The Lipkin–Meshkov–Glick model with 20 fermions: bounds from sums of squares

20 fermions occupy two 20-fold levels a distance 10 apart, in the multiplet of largest quasi-spin. They have the pair-scattering term −(S₊² + S₋²)/2 and an exchange term 0.5 (S_x² + S_y²). On the 21 states of S = 10, with [S_x, S_y] = iS_z,
H = −0.5 S_x² + 1.5 S_y² + 10 S_z.
Bound the lowest eigenvalue E.

Bounds are rounded outwards (lower ones down, upper ones up). Gaps and percentages come from the printed numbers, unless stated otherwise.

A coherent state along the unit vector n has ⟨S_x²⟩ = 95 n_x² + 5, so ⟨H⟩ = −47.5 n_x² + 142.5 n_y² + 100 n_z + 5. At n = (0, 0, −1), E ≤ −95.00. At the unrounded minimum the curvatures of ⟨H⟩/S are 0.5000 and 38.50, so harmonic fluctuations would lower its −95.000 by (√38.50 − √0.5000)²/4, to −102.556 (uncertified). With m the projection on the unrounded best n, the states m = 9 and 8 lie 19.5 and 38.0 above m = 10, and |⟨10|H|8⟩| ≈ 13.8. Mixing m ≥ 8 gives E ≤ −99.473, m ≥ 6 gives E ≤ −100.913, m ≥ 2 gives E ≤ −101.577 and m ≥ −6 gives E ≤ −101.617.

Berezin–Lieb. H is an integral over coherent-state projectors, which resolve the identity, of a function found by S_x → 11 n_x and S_x² → 11·11.5 n_x² − 5.5. So E is at least that function's minimum on the sphere. The function is −63.25 n_x² + 189.75 n_y² + 110 n_z − 5.5. Adding 63.25 (n² − 1) and completing squares, E ≥ −5.5 − 63.25 − 55²/63.25 ≥ −116.58.

Real squares. Adding 0.5 times the Casimir S_x² + S_y² + S_z² = 110 gives H + 55 = 2 S_y² + 0.5 S_z² + 10 S_z. Completing each square, E ≥ −55 − 5²/0.5 ≥ −105.00. Equality would need the sharp values S_y = 0 and S_z = −10, against ΔS_x ΔS_y ≥ |⟨S_z⟩|/2 = 5.

Complex squares are positive too, and bring in the commutators:
A = 0.045 S_x − 0.3 iS_y, A†A = 0.002025 S_x² + 0.09 S_y² + 0.0135 S_z,
B = 0.545 S_z + 4.85, B†B = 0.297025 S_z² + 5.2865 S_z + 23.5225.
With 0.545 times the Casimir,
H + 59.95 = 0.045 S_x² + 2.045 S_y² + 0.545 S_z² + 10 S_z = A†A/0.045 + B†B/0.545 + r S_y² − 4.85²/0.545,
where r = 2.045 − 0.3²/0.045 ≈ 0.045 > 0. So E ≥ −59.95 − 4.85²/0.545 ≥ −103.12.

Diagonalization gives E ≤ −101.61776, which is about 6.62 below the best coherent state's −95.000. Gaps are shares of that 6.62. The ground state's unrounded moments give ⟨A†A/0.045⟩ ≈ 0.41, ⟨B†B/0.545⟩ ≈ 1.0 and ⟨r S_y²⟩ ≈ 0.053. The harmonic estimate is too low by 14%. The best sums of squares of polynomials of degree d in the spin give these bounds, beside the (uncertified) moments of their dual solutions. Each row has its own certificate, which isn't printed, so d = 1 can beat the rounded squares above.
d | operators | E ≥ | gap | ⟨S_x²⟩ | ⟨S_y²⟩ | ⟨S_z²⟩ | ⟨S_z⟩ | time
1 | 4 | −103.08066 | 22% | 30.10 | 0.66 | 79.24 | −8.90 | 20 ms
2 | 9 | −101.62082 | 0.046% | 19.55 | 1.17 | 89.28 | −9.36 | 50 ms
3 | 16 | −101.61777 | 0.00015% | 19.50 | 1.17 | 89.33 | −9.36 | 0.1 s
exact | – | −101.61777 | – | 19.50 | 1.17 | 89.33 | −9.36 | –

For other spins, with the linear terms multiplied by S/10, the energy, that scale and each method's gap are below. The row S = 10 uses the figures above, and the others unrounded ones.
S | E ≤ | scale | Berezin–Lieb | real squares | d = 1 | d = 2
5/2 | −6.26 | 1.26 | 413% | 98% | 55% | 0.16%
5 | −25.44 | 2.95 | 291% | 70% | 34% | 0.054%
10 | −101.61 | 6.62 | 226% | 51% | 22% | 0.046%
20 | −404.46 | 14.5 | 188% | 38% | 15% | 0.048%
40 | −1610.99 | 31.0 | 163% | 29% | 11% | 0.047%